Temple's inequality by Wick ordering in three dimensions

(a) A particle in three dimensions has H = −∇² + V with V = x⁴/2 − x²y²/10 + y⁴/10 + x²z/4 + x² + 4y² + 4z² (ħ²/2m = 1). E₀ is its lowest energy. Enclose E₀ from the mean and variance of H in a Gaussian.
(b) As in (a), with V = x⁴/2 − x²y²/5 + y⁴/10 + x²z/4 + x² + 4y² + 4z².
(c) As in (a), with V = x⁴/2 − x²y²/4 + y⁴/10 + x²z/4 + x² + 4y² + 4z².

Bounds are rounded outwards (lower ones down, upper ones up), and energy variances are rounded up. Gaps and percentages come from the rounded numbers as printed.

(a) The ground state is unchanged by every reversal of coordinates that keeps V; let E₁ be the next such level. With V₀ = 49x²/36 + 4y² + 121z²/36,
  V − V₀ = (1/2)(x² − y²/10 + z/4 − 11/18)² + (19/200)(y² + 5z/38 − 55/171)² + x²/4 + (829/1368)(z + 110/829)² − 13915/67149
V₀'s first such excited state is the one that grows as z times its Gaussian, at 7/6 + 2 + 11/6 + 11/3 = 26/3, so E₁ ≥ 26/3 − 13915/67149 > 42/5 = ρ. If E₁ ≥ ρ, then (H − E₀)(H − ρ) ≥ 0, so a state of mean energy η < ρ and variance σ² gives Temple's bounds η − σ²/(ρ − η) ≤ E₀ ≤ η.

If a Gaussian φ² gives x the variance α, the Wick powers :x²: = x² − α, :x³: = x³ − 3αx and :x⁴: = x⁴ − 6αx² + 3α² are orthogonal, with ⟨(:xⁿ:)²⟩ = n!αⁿ. Mixed powers are their products. In them, the constant term of Hφ/φ is η and the rest gives σ².

Take φ = e^(−3x²/4 − y² − z²), with variances (1/3, 1/4, 1/4). Then
  Hφ/φ = x⁴/2 − x²y²/10 + y⁴/10 + x²z/4 − 5x²/4 + 11/2
    = (1/2):x⁴: − (1/10):x²y²: + (1/10):y⁴: + (1/4):x²z: − (11/40):x²: + (7/60):y²: + (1/12):z: + 505/96
  σ² = (1/2)²(8/27) + (1/10)²(1/36) + (1/10)²(3/32) + (1/4)²(1/18) + (11/40)²(2/9) + (7/60)²(1/8) + (1/12)²(1/4) ≤ 0.0991
with 75% of that from :x⁴:. So η = 505/96 and E₀ ≥ 505/96 − 0.0991/(42/5 − 505/96) > 5.228.

So 5.228 ≤ E₀ ≤ 5.261, a gap of 0.63% of the zero-point energy. Numerically (uncertified) E₀ ≈ 5.2506. On the same scale the lower bound misses it by 0.43%, and the upper by 0.20%.

(b) With V₀ = 49x²/36 + 4y² + 121z²/36,
  V − V₀ = (1/2)(x² − y²/5 + z/4 − 11/18)² + (2/25)(y² + 5z/16 − 55/72)² + x²/4 + (691/1152)(z + 110/691)² − 13915/55971
V₀'s first such excited state is the one that grows as z times its Gaussian, at 7/6 + 2 + 11/6 + 11/3 = 26/3, so E₁ ≥ 26/3 − 13915/55971 > 42/5 = ρ.

Take φ = e^(−3x²/4 − y² − z²), with variances (1/3, 1/4, 1/4). Then
  Hφ/φ = x⁴/2 − x²y²/5 + y⁴/10 + x²z/4 − 5x²/4 + 11/2
    = (1/2):x⁴: − (1/5):x²y²: + (1/10):y⁴: + (1/4):x²z: − (3/10):x²: + (1/12):y²: + (1/12):z: + 2521/480
  σ² = (1/2)²(8/27) + (1/5)²(1/36) + (1/10)²(3/32) + (1/4)²(1/18) + (3/10)²(2/9) + (1/12)²(1/8) + (1/12)²(1/4) ≤ 0.103
with 72% of that from :x⁴:. So η = 2521/480 and E₀ ≥ 2521/480 − 0.103/(42/5 − 2521/480) > 5.219.

So 5.219 ≤ E₀ ≤ 5.253, a gap of 0.65% of the zero-point energy. Numerically (uncertified) E₀ ≈ 5.2417. On the same scale the lower bound misses it by 0.43%, and the upper by 0.22%.

(c) With V₀ = 49x²/36 + 4y² + 121z²/36,
  V − V₀ = (1/2)(x² − y²/4 + z/4 − 25/36)² + (11/160)(y² + 5z/11 − 125/99)² + x²/3 + (235/396)(z + 10/47)² − 2875/7614
V₀'s first such excited state is the one that grows as z times its Gaussian, at 7/6 + 2 + 11/6 + 11/3 = 26/3, so E₁ ≥ 26/3 − 2875/7614 > 41/5 = ρ.

Take φ = e^(−3x²/4 − y² − z²), with variances (1/3, 1/4, 1/4). Then
  Hφ/φ = x⁴/2 − x²y²/4 + y⁴/10 + x²z/4 − 5x²/4 + 11/2
    = (1/2):x⁴: − (1/4):x²y²: + (1/10):y⁴: + (1/4):x²z: − (5/16):x²: + (1/15):y²: + (1/12):z: + 2519/480
  σ² = (1/2)²(8/27) + (1/4)²(1/36) + (1/10)²(3/32) + (1/4)²(1/18) + (5/16)²(2/9) + (1/15)²(1/8) + (1/12)²(1/4) ≤ 0.105
with 71% of that from :x⁴:. So η = 2519/480 and E₀ ≥ 2519/480 − 0.105/(41/5 − 2519/480) > 5.212.

So 5.212 ≤ E₀ ≤ 5.248, a gap of 0.69% of the zero-point energy. Numerically (uncertified) E₀ ≈ 5.2372. On the same scale the lower bound misses it by 0.48%, and the upper by 0.21%.